Building the Kantorovich potential of four electrons on 8 sites of a kagome lattice

A finite lattice model has four electrons, at most one per site. Along two unit vectors at 60°, the sites are A (1,0), B (1,1), C (2,1), D (1,2), E (3,2), F (0,3), G (2,3), H (1,4):

  A
   B C
    D   E
   F   G
      H

The softened Coulomb pair energy 120/√(r² + 2) is rounded to w = 69, 54, 49, 40, 36, 32, 31, 28 at squared distances r² = 1, 3, 4, 7, 9, 12, 13, 16. The mean occupations are ρ = A 0.9, B 0.7, C 0.5, D 0.9, E 0.2, F 0.4, G 0.2, H 0.2. A plan is a mixture of configurations (lists of occupied sites) with these means, and V is the least mean repulsion of any plan. No quantum state with these occupations has less.

The pair energies are
   B  C  D  E  F  G  H
A 69 54 49 32 40 31 28
B    69 69 40 54 40 36
C       69 54 49 49 40
D          49 69 54 49
E             40 69 49
F                49 54
G                   69

Given any potential u on the sites, call a configuration's repulsion minus its sum of u its net energy. If c is the lowest of the 70 net energies, averaging gives V ≥ c + Σ u_i ρ_i. Start from the Hartree potential Σ_{j≠i} w_ij ρ_j, rounded: u = A 154, B 204, C 207, D 185, E 168, F 189, G 176, H 160. The lowest is BCFG, with c = 310 − 204 − 207 − 189 − 176 = −466, so V ≥ −466 + 727.8 = 261.8.

If every lowest configuration has at most k electrons in a set S, but ρ(S) > k, raising u on S by δ gains δ(ρ(S) − k), until a fuller configuration ties. Each step scans many sets for an S with a large gain. It lists the configurations that are lowest, then one that ties with them soonest and its present net energy.
1. S = ABD has ρ = 2.5 but gets 1 from BCFG. ABEF has 2 there, at 275 − 154 − 204 − 168 − 189 = −440, so δ = 26. Now u = (180, 230, 207, 211, 168, 189, 176, 160), c = −492, V ≥ 300.8.
2. S = ACD has ρ = 2.3 but gets 1 from ABEF, ABFG, BCFG. ABDG has 2 there, at 312 − 180 − 230 − 211 − 176 = −485, so δ = 7. Now u = (187, 230, 214, 218, 168, 189, 176, 160), c = −499, V ≥ 309.9.
3. S = ABCDF has ρ = 3.4 but gets 3 from ABDG, ABEF, ABFG, BCFG. ABCF has 4 there, at 335 − 187 − 230 − 214 − 189 = −485, so δ = 14. Now u = (201, 244, 228, 232, 168, 203, 176, 160), c = −541, V ≥ 315.5.
4. S = CDEH has ρ = 1.8 but gets at most 1 from ABCF, ABDG, ABEF, ABFG, BCFG. ABCH has 2 there, at 296 − 201 − 244 − 228 − 160 = −537, so δ = 4. Now u = (201, 244, 232, 236, 172, 203, 176, 164), c = −545, V ≥ 318.7.
5. S = DF has ρ = 1.3 but gets at most 1 from ABCF, ABCH, ABDE, ABDG, ABDH, ABEF, BCEF, BCFG. ACDF has 2 there, at 330 − 201 − 232 − 236 − 203 = −542, so δ = 3. Now u = (201, 244, 232, 239, 172, 206, 176, 164), c = −548, V ≥ 319.6.
6. S = BCD has ρ = 2.1 but gets at most 2 from ABCF, ABDE, ABDG, ABDH, ABEF, ACDF, BCEF, BCFG. BCDH has 3 there, at 332 − 244 − 232 − 239 − 164 = −547, so δ = 1. Now u = (201, 245, 233, 240, 172, 206, 176, 164), c = −550, V ≥ 319.7.

The lowest configurations can now be mixed into ρ, and such a plan attains the bound:
probability | configuration | repulsion | sum of u
0.3 | ACDF | 54 + 49 + 40 + 69 + 49 + 69 = 330 | 880
0.2 | ABDE | 69 + 49 + 32 + 69 + 40 + 49 = 308 | 858
0.2 | ABDG | 69 + 49 + 31 + 69 + 40 + 54 = 312 | 862
0.1 | ABCF | 69 + 54 + 40 + 69 + 54 + 49 = 335 | 885
0.1 | ABDH | 69 + 49 + 28 + 69 + 36 + 49 = 300 | 850
0.1 | BCDH | 69 + 69 + 36 + 69 + 40 + 49 = 332 | 882
Hence V = 0.3·330 + 0.2·308 + 0.2·312 + 0.1·335 + 0.1·300 + 0.1·332 = 319.7, which is 43.79 below the mean field, Σ_{i<j} w_ij ρ_i ρ_j = 363.49. Relative to that 43.79, the gap was 132% initially, 43% after step 1, 9.6% after step 3 and 0.23% after step 5.